Two proposed lower bounds for masses 3, 1 and 4 and charges −1, −1 and 5

In the 3D continuum (ħ = 1), three particles with masses 3, 1 and 4 and charges −1, −1 and 5 have
H = p₁²/6 + p₂²/2 + p₃²/8 + 1/r₁₂ − 5/r₁₃ − 5/r₂₃.
E is the bottom of the spectrum at zero total momentum.
Test these claims.
(a) With reduced masses 12/7 and 0.8, the cross term p₁·p₂ vanishes for s orbitals and the repulsion is positive, so E ≥ −150/7 − 10.
(b) Particle 1 has at least −150/7, and screens particle 2's attraction from 5 to 4, so E ≥ −150/7 − 0.8·4²/2.

Final and intermediate bounds are rounded outwards (lower ones down, upper ones up) unless marked otherwise, with their coefficients rounded in the safe direction and the masses around a fixed centre up. The gap comes from the printed bounds.

1. A trial state. Any state's mean energy bounds E from above. Put r₁₂ = x + y, r₁₃ = x + z, r₂₃ = y + z, with volume r₁₂r₁₃r₂₃ dx dy dz. For the weight exp(−αx − βy − γz), let Π = αβγ. In units of 1/Π³, the overlap (the integral of 1) is 2(α + β + γ)(αβ + αγ + βγ) − 4Π, and the integral of 1/r₁₂ is 2α²β² + (α + β + γ)Π. By parts, ψ = e^(−F) has ⟨p²⟩ = ⟨∇²F⟩/2. Take ψ = exp(−r₁₂/2 − 7r₁₃ − 5r₂₃/2).
ψ² has (α, β, γ) = (15, 6, 19), Π = 1710 and overlap 2·40·489 − 4·1710 = 32280. 1/r₁₂ gives 2·90² + 68400 = 84600, 1/r₁₃ gives 2·285² + 68400 = 230850 and 1/r₂₃ gives 2·114² + 68400 = 94392.
Then p₁² gives (1/2)·84600 + 7·230850 = 1658250, p₂² gives (1/2)·84600 + (5/2)·94392 = 278280 and p₃² gives 7·230850 + (5/2)·94392 = 1851930. The kinetic energy is (1/6)·1658250 + (1/2)·278280 + (1/8)·1851930 = 2588025/4 and the net attraction is −84600 + 5·230850 + 5·94392 = 1541610.
Multiplying the exponents by λ gives ⟨H⟩ ≤ 20.0436λ² − 47.7574λ. At λ ≈ 1.191, E ≤ −47.7574²/(4·20.0436) ≤ −28.447.

2. A bound that holds. Since p₃² = (p₁ + p₂)² = 0.47p₁² − 47p₂²/53 + (100/53)(0.53p₁ + p₂)², the kinetic energy is at least that of masses 2.22 and 1.29 around a fixed centre. Without 1/r₁₂ the ground state is exp(−11.1r₁₃ − 6.45r₂₃), at −111/4 − 129/8 = −351/8, and the next level is 387/32 higher. The bare ground state has ⟨r₁₂⟩ = 3/22.2 + 3/12.9 − (3·11.1² + 7·11.1·6.45 + 3·6.45²)/(2·17.55³) ≤ 0.2757, so by Cauchy–Schwarz 1/r₁₂ is at least 1/0.2757 times its projector. That lifts this one state and leaves the next level where it is.
E ≥ −351/8 + min(1/0.2757, 387/32) ≥ −40.248.

3. The claims.
(a) comes to about −31.429, which the bounds here don't decide. The argument fails. The term (1/4)p₁·p₂ takes both signs, and a correlated state can make it negative.
(b) comes to −27.829 (rounded down), and is false: the trial state lies at least 0.618 below it. By Newton's theorem 1/r₂₃ is the most that a spherical cloud can repel, so this is an upper bound.

Result: −40.248 ≤ E ≤ −28.447. The gap is 41.5% of the trial state's total binding, 28.447.